Zero-point isotope shift between ¹⁰B²⁰⁹Bi and ¹¹B²⁰⁹Bi

The ³Π state of ¹⁰B²⁰⁹Bi, not rotating and with electron spin ignored, is modelled in cm⁻¹ on the whole line by

H = −3.96956 d²/dx² + V, V = 24730y² + 200y³ − 100y⁴ − 500y⁵, y = 1 − e⁻ˣ < 1.

Here x = 1.5(r − 2.151) for a bond length r in Å, and the reduced mass 9.55512 u gives the kinetic coefficient K = 3.96956. V was fitted to B3LYP/def2-TZVPP energies from 1.90 to 2.58 Å (rms error 2 cm⁻¹ about its unrounded minimum) and made to keep a single well outside that range; the rounded numbers define H.

For ¹¹B²⁰⁹Bi (reduced mass 10.4583 u) V is the same and K = 3.62675. With E(K) the lowest eigenvalue, bound Δ = E(3.96956) − E(3.62675), and the rms spread of r in ¹⁰B²⁰⁹Bi. All claims are about this model, not about experiment.

Bounds, including derived ones and any figure marked "at least", are rounded outwards (lower ones down, upper ones up). Percentages of Δ come from the printed bounds, and ⟨V⟩ is the printed upper bound less the kinetic energy.

Sturm's theorem gives V ≥ 24330y², a Morse curve, so at each K used below

E(K) ≥ √(24330K) − K/4.

This is 309.77 for ¹⁰B²⁰⁹Bi and 296.14 for ¹¹B²⁰⁹Bi. The state exp(−px − be⁻ˣ) has kinetic energy Kp/2. For ¹⁰B²⁰⁹Bi, p = 78.5 and b = 79 give 155.805230 and ⟨V⟩ ≈ 156.515662, so E ≤ 312.320892, with energy variance 0.3280. For ¹¹B²⁰⁹Bi, p = 82.1 and b = 82.6 give 148.878088 and ⟨V⟩ ≈ 149.694267, so E ≤ 298.572355, with energy variance 0.1409. From V ≥ 24300y², the next levels are at least 922.8 and 882.4. Temple's inequality subtracts 0.3280/610.48 and 0.1409/583.83, leaving the lower bounds 312.320354 and 298.572113.

Subtracting gives 11.1 ≤ Δ ≤ 16.2 with the Morse bound. But H is linear in K, so E(K) is concave, and the slope Δ/0.34281 lies between those of chords reaching a distance h further out on either side, to fictitious masses. Errors in E are then multiplied by 0.34281/h, while curvature costs more as h grows. With h = 0.5, the Morse formula gives E(4.46956) ≥ 328.64 and E(3.12675) ≥ 275.03, so

(328.64 − 312.320892)/0.5 ≤ Δ/0.34281 ≤ (298.572355 − 275.03)/0.5, or 11.1 ≤ Δ ≤ 16.2.

The table repeats this with three grades of bound on E, each also calculated at the fictitious masses. The last multiplies the trial state by a sextic in y (6 ms per mass), which gives [312.3206131, 312.3206132] and [298.5722031, 298.5722032] for the two real ones.

Δ from | Morse | Temple | Temple, 7 functions
subtraction | [11.1, 16.2] | [13.74799, 13.74878] | [13.7484099, 13.7484101]
h = 2 | [11.5, 17.2] | [12.0, 16.9] | [12.0, 16.9]
h = 0.5 | [11.1, 16.2] | [13.0, 14.6] | [13.0, 14.6]
h = 0.1 | [4, 23] | [13.35, 14.17] | [13.35, 14.17]
h = 0.04 | [−9, 35] | [13.40, 14.11] | [13.40, 14.11]
h = 0.007 | [−112, 134] | [13.41, 14.09] | [13.43, 14.08]

With the Morse bound, subtraction (37% of Δ) ties with the best chords (37%, at h = 0.5). With Temple's, subtraction (0.0057% of Δ) beats the best chords (4.9%, at h = 0.007). With 7 functions, subtraction (1.5×10⁻⁶% of Δ) beats the best chords (4.7%, at h = 0.007). The table's best ends give 13.7484099 ≤ Δ ≤ 13.7484101 cm⁻¹. The harmonic rule √24730·(√3.96956 − √3.62675) = 13.834385 is too high by at least 0.085; less the Morse term 0.34281/4 it is 13.748683, too high by at least 0.00027.

The slope dE/dK is ⟨−d²/dx²⟩. Chords to K = 3.96956 ± 0.004, with 11 functions, put it between 39.2041 and 39.2241, so Heisenberg's inequality gives Var x ≥ 1/(4·39.2241). In the other direction, the sum rule Σₙ(Eₙ − E₀)|x₀ₙ|² = 3.96956 gives Var x ≤ 3.96956/(E₁ − E₀). From V ≥ 24300y², E₂ ≥ 1528, and Lehmann's method with 10 functions proves E₁ − E₀ ≥ 618.734. Dividing by the scale 1.5 Å⁻¹, the rms spread of r in ¹⁰B²⁰⁹Bi lies in [5.322, 5.340] pm. A grid solution has 5.331 pm, with 0.63% of the sum rule beyond n = 1 (both uncertified). The harmonic value 5.3061 pm is too low by at least 0.015 pm.

Gaps and ratios use the printed bounds unless stated. Intermediate decimals and uncertified values are each rounded from full precision, but the Morse term is subtracted from the harmonic rule as printed.